Weighted clusters for the spin-1/2 XXZ model on the square-kagome lattice, J = (1, 1), Δ = 1.5

Spins 1/2 sit on the infinite square-kagome lattice (corner-sharing triangles around squares and octagons). Its 2D cell has six sites (A1, A2, B1 to B4), and B2(0,1) is B2 shifted by (0,1) cells. Each cell's twelve bonds form two symmetry classes:
class 1, J₁ = 1: A1–B1, A1–B2(0,1), A1–B3, A1–B4(0,1), A2–B1(−1,0), A2–B2(−1,0), A2–B3, A2–B4 (making a connected net)
class 2, J₂ = 1: B1–B2, B1–B3, B2–B4, B3–B4 (making squares)
H = Σ J (SˣᵢSˣⱼ + SʸᵢSʸⱼ + Δ SᶻᵢSᶻⱼ) counts each bond once, with Δ = 1.5 and ħ = 1. Bound the ground-state energy per site, e.

Bounds are rounded outwards (lower ones down, upper ones up). Unless stated otherwise, gaps and percentages come from the printed numbers.

Let t₁, t₂ be the means of ⟨SˣSˣ + SʸSʸ⟩ over each class and z₁, z₂ those of ⟨SᶻSᶻ⟩ over each class. Then e = (4/3)t₁ + (2/3)t₂ + 2z₁ + z₂. One bond splits by its total Sᶻ, with levels −0.875, 0.125, 0.375. Term by term, e ≥ −2 × 0.875 = −1.7500.

Any state bounds e from above. These repeat a unit along the given cell vectors, perhaps with commuting or disjoint gates on top, so that interval arithmetic can evaluate them on the infinite lattice.
optimized unit | repeated by | e ≤
six unentangled spins | (1,0) (0,1) | −0.3166
six spins with 12 commuting gates exp(−iθSᶻSᶻ), one a bond, in local axes | (1,0) (0,1) | −0.4433
one 12-site cluster | (1,1) (1,−1) | −0.4934
one 12-site cluster joined by two 4-site gates | (1,1) (1,−1) | −0.5019

For Anderson's cluster bound, spread one cell's total couplings, 8 for t₁, 4 for t₂, 12 for z₁ and 6 for z₂, over the matching terms in a cluster, to make an operator W. Averaged over its symmetry copies, ⟨W⟩ = 6e in the ground state, so e ≥ λ/6 for its lowest eigenvalue λ. The weights can be tuned, and other terms added with weights that cancel over equivalent places, since neither changes that average. These are six of 50 clusters tried with tuned weights, each the best trade-off of bound and simplicity in its size range, except III, picked as a weaker contrast:
I, A1 with its four neighbours: A1, B1, B3, B2(0,1), B4(0,1)
II, a class-1 bond with its five neighbours: A1, B1, B3, B2, A2(1,0), B2(0,1), B4(0,1)
III, a class-2 square with its four neighbours: B1, B2, B4, B3, A1, A2, A1(0,−1), A2(1,0)
IV, a triangle with its six neighbours: A1, B1, B3, B2, B4, A2, A2(1,0), B2(0,1), B4(0,1)
V, B1 with its four neighbours and seven further sites: B1, B2, B3, B4, A1, A2(1,0), A2, A1(0,−1), B2(0,1), B3(1,0), B4(1,0), B4(0,1)
VI, a triangle with its six neighbours and five further sites: A1, B1, B3, B2, B4, A1(0,−1), A2, A2(1,0), B2(0,1), B4(0,1), B1(−1,0), B3(1,0), B2(−1,0), B4(1,0)

The table has certified lower bounds on e, with the number of free weights in brackets. The gap is from a row's best bound to the best trial state's energy, relative to that energy's magnitude, 0.5019.
cluster | sites | bonds by class | equal weights | tuned weights | added pair terms | added four-site terms | gap | seconds
I | 5 | 4+2 | −0.5834 | none free | none free | none free | 16% | <0.1
II | 7 | 6+3 | −0.5834 | −0.5635 (14) | −0.5604 (20) | −0.5582 (75) | 11% | 0.3
III | 8 | 8+4 | −0.5834 | none free | none free | none free | 16% | 0.2
IV | 9 | 8+5 | −0.6248 | −0.5525 (12) | −0.5519 (16) | not run | 10% | 0.3
V | 12 | 12+6 | −0.5834 | −0.5396 (14) | −0.5382 (40) | not run | 7.2% | 2
VI | 14 | 14+7 | −0.5834 | −0.5374 (20) | −0.5369 (62) | not run | 7.0% | 29
On VI, tuned weights close 56% of the gap from −0.5834 and added pair terms 0.61%. The 7 sites of II beat the 8 of III by 0.0252.

Number the sites of V from 1 to 12. Each row's terms share its weight evenly.
for | terms | equal weight | mean in a ground state of that W | tuned weight
t₁ | 1–5, 1–6 | 4/3 | −0.246 | 2.303
t₁ | 2–6, 3–5 | 4/3 | −0.246 | 2.025
t₁ | 2–8, 3–7 | 4/3 | −0.246 | 1.041
t₁ | 4–7, 4–8 | 4/3 | −0.246 | 0.877
t₁ | 5–9, 6–10 | 4/3 | 0.000 | 0.877
t₁ | 5–12, 6–11 | 4/3 | 0.000 | 0.877
t₂ | 1–2, 1–3 | 4/3 | −0.008 | 2.289
t₂ | 2–4, 3–4 | 4/3 | −0.008 | 1.266
t₂ | 9–12, 10–11 | 4/3 | −0.500 | 0.445
z₁ | 1–5, 1–6 | 2 | −0.123 | 3.34
z₁ | 2–6, 3–5 | 2 | −0.123 | 3.068
z₁ | 2–8, 3–7 | 2 | −0.123 | 1.639
z₁ | 4–7, 4–8 | 2 | −0.123 | 1.585
z₁ | 5–9, 6–10 | 2 | 0.000 | 1.184
z₁ | 5–12, 6–11 | 2 | 0.000 | 1.184
z₂ | 1–2, 1–3 | 2 | −0.004 | 3.342
z₂ | 2–4, 3–4 | 2 | −0.004 | 1.91
z₂ | 9–12, 10–11 | 2 | −0.250 | 0.748
Equal weights let t₂ be −0.500 on 9–12 but −0.008 on the equivalent 2–4. Tuning gives these two terms the weights 0.22 and 0.63, and both means become −0.148 in a mixture of the tuned W's lowest states. For total Sᶻ = 0, 1, 2, 3, 4, W's lowest levels are −3.2375, −3.2376, −3.2283, −2.7131, −1.4783, and no other sector goes below the least of them. With these rounded weights, interval Cholesky factorization proves W ≥ −3.2376, so e ≥ −0.5396.

That optimum still tells apart operators that the lattice makes equivalent. Added terms equalize the sets (a) and (b) in turn, each the best of up to four tried, using four of the 26 further free weights.
set | added terms | mean just before its turn | weight
(a) | SˣSˣ + SʸSʸ on 5–6 | −0.013 | 0.103
(a) | SˣSˣ + SʸSʸ on 5–7, 6–8 | 0.008 | −0.044
(a) | SˣSˣ + SʸSʸ on 7–8 | −0.150 | −0.059
(b) | Sᶻ₅Sᶻ₆ | −0.004 | 0.097
(b) | Sᶻ₅Sᶻ₇, Sᶻ₆Sᶻ₈ | 0.010 | −0.022
(b) | Sᶻ₇Sᶻ₈ | −0.054 | −0.075
The 18 earlier weights are now 2.223, 1.923, 1.156, 1.022, 0.838, 0.838, 2.143, 1.441, 0.416, 3.25, 3.12, 1.741, 1.532, 1.178, 1.179, 3.235, 2.029, 0.736. With this rounding, W ≥ −3.2309, so e ≥ −0.5385, a gain of 0.0011. With unrounded weights, the two steps bring 75% and 25% of the gain. The table's −0.5382 comes from a separate certificate, with all 40 free weights tuned to seven decimals.

The best lower bound is the table's entry for VI with added pair terms, whose certificate isn't printed. So −0.5369 ≤ e ≤ −0.5019, which is 0.1853 to 0.2203 below the unentangled state's −0.3166. Diagonalizing 12 sites with periods (1,1) (1,−1) gives an uncertified −0.5304.
uncertified mean | optimum of cluster VI | best trial state | difference × coefficient in e
t₁ | −0.1457 | −0.1313 | 0.0192
t₂ | −0.1613 | −0.1564 | 0.0033
z₁ | −0.0752 | −0.0664 | 0.0176
z₂ | −0.0846 | −0.0898 | −0.0052
The last column adds up to 0.0349, which differs from cluster VI's gap of 0.0350 owing to rounding.

Retuning cluster V, without added terms, at other values of Δ gives these bounds, beside its uncertified means:
Δ | e ≥ | t₁ | t₂ | z₁ | z₂
0 | −0.3137 | −0.16 | −0.15 | −0.07 | −0.07
0.5 | −0.3860 | −0.16 | −0.15 | −0.08 | −0.07
1 | −0.4617 | −0.16 | −0.15 | −0.08 | −0.08
2 | −0.6188 | −0.15 | −0.15 | −0.08 | −0.08
2.5 | −0.6990 | −0.15 | −0.14 | −0.08 | −0.08
3.5 | −0.8611 | −0.15 | −0.14 | −0.08 | −0.08
Used as a trial state at another Δ, the original ground state has energy e + ((4/3)z₁ + (2/3)z₂)(Δ − 1.5), which can't be below that row's bound. Since e ≤ −0.5019, Δ = 3.5 gives (4/3)z₁ + (2/3)z₂ ≥ (−0.8611 + 0.5019)/2 ≥ −0.180 and Δ = 0 gives (4/3)z₁ + (2/3)z₂ ≤ (−0.3137 + 0.5019)/(−1.5) ≤ −0.125.